Order of two Bloch levels at Γ in a monoclinic lattice with space group P2₁/c

A particle in the infinite continuum has H = −∇² + V, with

V = 0.5 C₁ − 0.6 C₂ + 0.4 C₃
C₁ = cos x
C₂ = sin x sin y
C₃ = cos(2x − z) cos y

The coordinates are the phases bᵢ·r of the cell's reciprocal basis, so ∇² = ∂x² + 0.5∂x∂z + 0.75∂y² + 2∂z², with energies in units of ħ²b₁²/2m. Reciprocal vectors G = (h, j, l) have integer entries, and |G|² = h² + 0.5hl + 0.75j² + 2l².

At Bloch vector k = (0, 0, 0), sector A is even under (x, y, z) → (x, −y + π, z + π), and odd under (−x, −y, −z). Sector B is even under (−x, −y, −z), and odd under (x, −y + π, z + π). Bound their lowest levels, E_A and E_B, and Δ = E_B − E_A.

Bounds are rounded outwards (lower ones down, upper ones up). Percentages, and bounds on Δ for this V, come from the printed numbers.

Term by term V ≥ −(0.5×1 + 0.6×1 + 0.4×1) = −1.5, and subdividing the cell proves V ≥ v = −0.939.

Sector A has symmetrized waves of kinetic energy 0.75, 1, 1.75, …, of which nine are needed.

function | kinetic energy t | mean square
f₁ = sin y | 0.75 | 1/2
f₂ = sin x | 1 | 1/2
f₃ = cos x sin y | 1.75 | 1/4
f₄ = sin(x − z) cos y | 3.25 | 1/4
f₅ = sin 2x | 4 | 1/2
f₆ = sin x cos 2y | 4 | 1/4
f₇ = cos 2x sin y | 4.75 | 1/4
f₈ = cos(2x − z) sin 2y | 8 | 1/4
f₉ = sin(3x − z) cos y | 10.25 | 1/4

C₁f₁ = f₃
C₂f₁ = (1/2) f₂ − (1/2) f₆
C₃f₁ = (1/2) f₈
Vf₁ = −0.3 f₂ + 0.5 f₃ + 0.3 f₆ + 0.2 f₈
C₁f₂ = (1/2) f₅
C₂f₂ = (1/2) f₁ − (1/2) f₇
C₃f₂ = −(1/2) f₄ + (1/2) f₉
Vf₂ = −0.3 f₁ − 0.2 f₄ + 0.25 f₅ + 0.3 f₇ + 0.2 f₉

So f₁ has energy θ = 0.75, and squared couplings (after normalization) w₂ = 0.3² = 0.09, w₃ = 0.5²/2 = 0.125, w₆ = 0.3²/2 = 0.045 and w₈ = 0.2²/2 = 0.02. Orthogonal to f₁ and f₂, H ≥ t + v ≥ 1.75 − 0.939 = 0.811. So E = 0.327 is a lower bound if the Schur complement of H − E on f₁ and f₂ is nonnegative. Each other function lowers that by at most the product of its couplings over t + v − E, which leaves 1/2 × [[a, b], [b, c]], with
a = 0.423 − 0.125/0.484 − 0.045/2.734 − 0.02/6.734 ≥ 0.1453
c = 0.673 − 0.02/1.984 − 0.0625/2.734 − 0.045/3.484 − 0.02/8.984 ≥ 0.6249
b = −0.3
As a > 0 and ac ≥ b², E_A ≥ 0.327. From above, f₁ + u f₂ has energy (0.75 − 0.6 u + u²)/(1 + u²), and u = 0.67 gives E_A ≤ 0.551.

Sector B starts at t = 0.75, 1.75, 2, …, of which eleven are needed.

function | t | mean square
g₁ = cos y | 0.75 | 1/2
g₂ = cos x cos y | 1.75 | 1/4
g₃ = cos(x − z) | 2.5 | 1/2
g₄ = sin x sin 2y | 4 | 1/4
g₅ = cos 2x cos y | 4.75 | 1/4
g₆ = cos(2x − z) | 5 | 1/2
g₇ = cos(x − z) cos 2y | 5.5 | 1/4
g₈ = sin 2x sin 2y | 7 | 1/4
g₉ = cos(2x − z) cos 2y | 8 | 1/4
g₁₀ = cos(3x − z) | 9.5 | 1/2
g₁₁ = cos(3x − z) cos 2y | 12.5 | 1/4

C₁g₁ = g₂
C₂g₁ = (1/2) g₄
C₃g₁ = (1/2) g₆ + (1/2) g₉
Vg₁ = 0.5 g₂ − 0.3 g₄ + 0.2 g₆ + 0.2 g₉
C₁g₂ = (1/2) g₁ + (1/2) g₅
C₂g₂ = (1/4) g₈
C₃g₂ = (1/4) g₃ + (1/4) g₇ + (1/4) g₁₀ + (1/4) g₁₁
Vg₂ = 0.25 g₁ + 0.1 g₃ + 0.25 g₅ + 0.1 g₇ − 0.15 g₈ + 0.1 g₁₀ + 0.1 g₁₁

Here θ = 0.75, and w₂ = 0.5²/2 = 0.125, w₄ = 0.3²/2 = 0.045, w₆ = 0.2² = 0.04 and w₉ = 0.2²/2 = 0.02. Keeping g₁ and g₂, with E = 0.602 below 2 − 0.939:
a = 0.148 − 0.045/2.459 − 0.04/3.459 − 0.02/6.459 ≥ 0.115
c = 0.574 − 0.01/0.959 − 0.03125/3.209 − 0.005/3.959 − 0.01125/5.459 − 0.01/7.959 − 0.005/10.959 ≥ 0.5487
b = 0.25
As a > 0 and ac ≥ b², E_B ≥ 0.602. From above, g₁ + u g₂ has energy (0.75 + 0.5 u + 0.875 u²)/(1 + 0.5 u²), and u = −0.45 gives E_B ≤ 0.638.

So far 0.051 ≤ Δ ≤ 0.311, which already puts A lower. Now let P project on a sector's n functions of least kinetic energy, listed above or not. Ritz's upper bound ignores the rest. Schur's lower bound keeps the couplings to them, but lowers V to −0.939 among them. Aronszajn's lowers W = V + 0.939 ≥ 0 to WP(PWP)⁻¹PW, and also bounds the second level, which Temple's inequality needs.

sector | n | Ritz (upper) | Schur | Aronszajn | Temple | (upper − best lower)/splitting | time
A | 1 | 0.75 | −0.08 | 0.03 | no bound | 466% | 4 ms
A | 3 | 0.479 | 0.449 | 0.451 | 0.334 | 18% | 4 ms
A | 7 | 0.4601 | 0.4557 | 0.4558 | 0.4201 | 2.8% | 4 ms
A | 17 | 0.4589 | 0.4560 | 0.4561 | 0.4278 | 1.8% | 5 ms
A | 38 | 0.456383 | 0.456303 | 0.456304 | 0.454978 | 0.051% | 7 ms
A | 85 | 0.45630932 | 0.45630907 | 0.45630907 | 0.45630024 | 0.00016% | 16 ms
B | 1 | 0.75 | 0.40 | 0.47 | 0.01 | 181% | 5 ms
B | 3 | 0.638 | 0.602 | 0.604 | 0.508 | 22% | 4 ms
B | 7 | 0.637 | 0.603 | 0.605 | 0.537 | 21% | 4 ms
B | 16 | 0.6143 | 0.6102 | 0.6103 | 0.5912 | 2.6% | 5 ms
B | 36 | 0.61086 | 0.61073 | 0.61073 | 0.60958 | 0.084% | 7 ms
B | 80 | 0.6107445 | 0.6107404 | 0.6107404 | 0.6106761 | 0.0027% | 16 ms
B | 177 | 0.61074062 | 0.61074061 | 0.61074061 | 0.61074059 | 6.5×10⁻⁶% | 55 ms

Hence 0.15443129 ≤ Δ ≤ 0.15443155, and A is lower. Among all the levels at this k (uncertified), E_A is band 2 and E_B is band 3.

First-order perturbation theory gives Δ = 0, missing the splitting. Second order gives 0.75 − 0.09/0.25 − 0.125/1 − 0.045/3.25 − 0.02/7.25 ≈ 0.248 for A, which is provably too low, by about 135% of |Δ|. For B it gives 0.75 − 0.125/1 − 0.045/3.25 − 0.04/4.25 − 0.02/7.25 ≈ 0.599, which is provably too low, by about 7.6% of |Δ|.

By Hellmann–Feynman, ⟨C⟩ is a level's slope in that term's amplitude. Every term has mean 0 in f₁ and g₁. The means in the converged states are uncertified, and the last column is proved.

term | mean in state A | in state B | Δ without the term
C₁ | −0.30 | −0.42 | [0.191, 0.192]
C₂ | 0.46 | 0.04 | [−0.0103, −0.0102]
C₃ | −0.02 | −0.07 | [0.163, 0.164]

Removing C₂ reverses the order.